Is there a complete gap above band 1 of a hexagonal lattice with plane group p6?

An atom in the infinite continuum has H = −∇² + V with

V = −0.8 [cos(2x − y) + cos(x − 2y) + cos(x + y)] − 0.6 [cos 2x + cos 2y + cos(2x − 2y)] + 0.6 [cos(3x − y) + cos(2x − 3y) + cos(x + 2y)].

The coordinates are the phases bᵢ·r of the cell's reciprocal basis, so ∇² = ∂x² + ∂x∂y + ∂y², with energies in units of ħ²b₁²/2m. Reciprocal vectors G = (h, j) have integer entries, and |G|² = h² + hj + j². Bound Δ = min E₂(k) − max E₁(k), over the whole Brillouin zone of the primitive cell.

Bounds are rounded outwards (lower ones down, upper ones up), and squared distances are rounded up. Percentages and bounds on Δ come from the printed numbers, unless marked “before rounding” or “by slope”.

Term by term V ≥ −(0.8×3 + 0.6×3 + 0.6×3) = −6, and subdividing the cell proves V ≥ v = −2.41. Treated as separate oscillators (uncertified), the wells give Δ ≈ 1.3.

well at (in units of π) | per primitive cell | V | curvatures κ | quanta √(2κ) | lowest level
(0, 0) | 1 | −2.40 | 0.900, 0.900 | 1.34, 1.34 | −1.06
(2/3, 4/3) | 2 | −2.40 | 4.95, 4.95 | 3.15, 3.15 | 0.75
(1.02, 0.17) | 6 | −1.64 | 0.729, 8.47 | 1.21, 4.12 | 1.03

Symmetry and time reversal leave 1/6 of the zone, a triangle with corners Γ = (0, 0), K′ = (2/3, −1/3) and K = (1/3, 1/3), where |k|² ≤ 1/3. Plane waves up to a cutoff give upper bounds. On the rest H(k) ≥ d(G) = (|G| − |k|max)² − 2.41. If every d exceeds −0.1, subtracting Σ V|G⟩⟨G|V/(d + 0.1) over them (Schur) gives a lower matrix, whose levels below −0.1 are lower bounds at every k. Where a coarse search puts the edges, the two matrices give:

G² up to | waves | least d | E₁ at K′ | E₂ at (4/15, −2/15)
3 | 13 | (√4 − 0.577)² − 2.41 ≈ −0.4 | ≤ −0.283, no lower bound | ≤ −0.086, no lower bound
4 | 19 | (√7 − 0.577)² − 2.41 ≈ 1.9 | [−0.705, −0.431] | [−0.581, −0.095]
13 | 55 | (√16 − 0.577)² − 2.41 ≈ 9.3 | [−0.49896, −0.49852] | [−0.2538, −0.2513]
27 | 97 | (√28 − 0.577)² − 2.41 ≈ 19.8 | [−0.498822, −0.498790] | [−0.25289, −0.25274]
49 | 187 | (√52 − 0.577)² − 2.41 ≈ 41.6 | [−0.498817, −0.498816] | [−0.252847, −0.252846]

With 187 waves, the symmetry points and corners show that Δ ≤ −0.249 + 0.499 = 0.25:

k | levels for V = 0 | E₁ | E₂
Γ | 0, 1 (×6) | [−0.561, −0.560] | [−0.250, −0.249]
M = (1/2, 0) | 1/4 (×2) | [−0.505, −0.504] | [−0.249, −0.248]
K′ | 1/3 (×3) | [−0.499, −0.498] | [−0.185, −0.184]

In between, use that H(k) − |k|² is affine in k. Cut the domain into six cells and freeze the lowest state of each centre. Its energy is at least E₁ and convex in k, so the corners prove E₁ ≤ −0.458:

corners | top Ritz value there
Γ, (1/3, −1/6), (1/6, 1/6) | −0.543, −0.509, −0.509
(1/6, 1/6), (1/3, −1/6), (1/3, 1/12) | −0.517, −0.507, −0.503
(1/6, 1/6), (1/3, 1/12), K | −0.508, −0.504, −0.458
(1/3, −1/6), (1/2, 0), (1/3, 1/12) | −0.500, −0.480, −0.505
(1/3, −1/6), K′, (1/2, 0) | −0.492, −0.464, −0.476
(1/3, 1/12), (1/2, 0), K | −0.500, −0.489, −0.466

For E₂, cut the domain afresh, and in each cell add to the lower matrix a large multiple of the projector on the centre's lowest state. That has rank one, so the least eigenvalue μ is still at most E₂. For any point c, μ − |k − c|² is concave in k, so its least value at the corners bounds the whole cell. With rounded entries this gives E₂ ≥ −0.284:

corners | μ there | c | squared distance to c | least difference
Γ, (1/3, −1/6), (1/6, 1/6) | −0.251, −0.256, −0.256 | (0.18, 0) | 0.033, 0.026, 0.026 | −0.284
(1/6, 1/6), (1/3, −1/6), (1/3, 1/12) | −0.252, −0.252, −0.253 | (0.25, 0) | 0.021, 0.021, 0.021 | −0.274
(1/6, 1/6), (1/3, 1/12), K | −0.259, −0.250, −0.201 | (0.21, 0.17) | 0.003, 0.013, 0.063 | −0.264
(1/3, −1/6), (1/2, 0), (1/3, 1/12) | −0.256, −0.260, −0.250 | (0.42, −0.08) | 0.023, 0.020, 0.021 | −0.280
(1/3, −1/6), K′, (1/2, 0) | −0.264, −0.196, −0.253 | (0.41, −0.09) | 0.018, 0.063, 0.025 | −0.282
(1/3, 1/12), (1/2, 0), K | −0.255, −0.250, −0.193 | (0.4, 0.05) | 0.004, 0.008, 0.066 | −0.259

Conversely, E₁ ≥ −0.498817 at K and E₂ ≤ −0.253521 at about (0.271, 0), found by the bisection below, so Δ ≤ 0.245296. The slack is the distance to that, as a share of its size. Now bisect the worst cell repeatedly, each half keeping its parent's bound if that is better. Here the corner values and distances aren't rounded. For comparison, the last column uses only that √(E + 2.41) has slope at most 1 in k, with at least as many cells.

cells | max E₁ ≤ | min E₂ ≥ | Δ ≥ | slack | time | Δ ≥, by slope
1 + 1 | −0.382 | −0.347 | 0.035 | 86% | 20 ms | −1.628
6 + 6 | −0.458 | −0.282 | 0.176 | 28% | 0.2 s | −0.739
24 + 24 | −0.4944 | −0.2585 | 0.2359 | 3.8% | 0.6 s | −0.248
100 + 100 | −0.49878 | −0.25409 | 0.24469 | 0.25% | 2.8 s | 0.000
100 + 400 | −0.498781 | −0.253522 | 0.245259 | 0.015% | 9.3 s | 0.126

So 0.245259 ≤ Δ ≤ 0.245296, and the gap is complete. Before rounding, the cutoff's uncertainty in the two levels behind the upper bound makes up under 1% of this interval. Discarding the cells whose bounds rule them out puts the maximum within 0.15 of K and the minimum within 0.015 of (0.271, 0), up to symmetry, so the gap is indirect. The symmetry points and corners alone overestimate Δ by at least −0.25 + 0.498 − 0.2453 = 0.0027. The oscillator estimate is about 5.3 times the gap.

The same proof at other depths gives:

V scaled by | max E₁ | min E₂ | Δ
0.25 | [0.276, 0.277] | [0.214, 0.216] | [−0.063, −0.060]
0.5 | [0.104, 0.105] | [0.114, 0.115] | [0.009, 0.011]
0.75 | [−0.165, −0.163] | [−0.045, −0.043] | [0.118, 0.122]
1 | [−0.498817, −0.498781] | [−0.253522, −0.253521] | [0.245259, 0.245296]

The gap opens between 0.25 and 0.5 times this depth.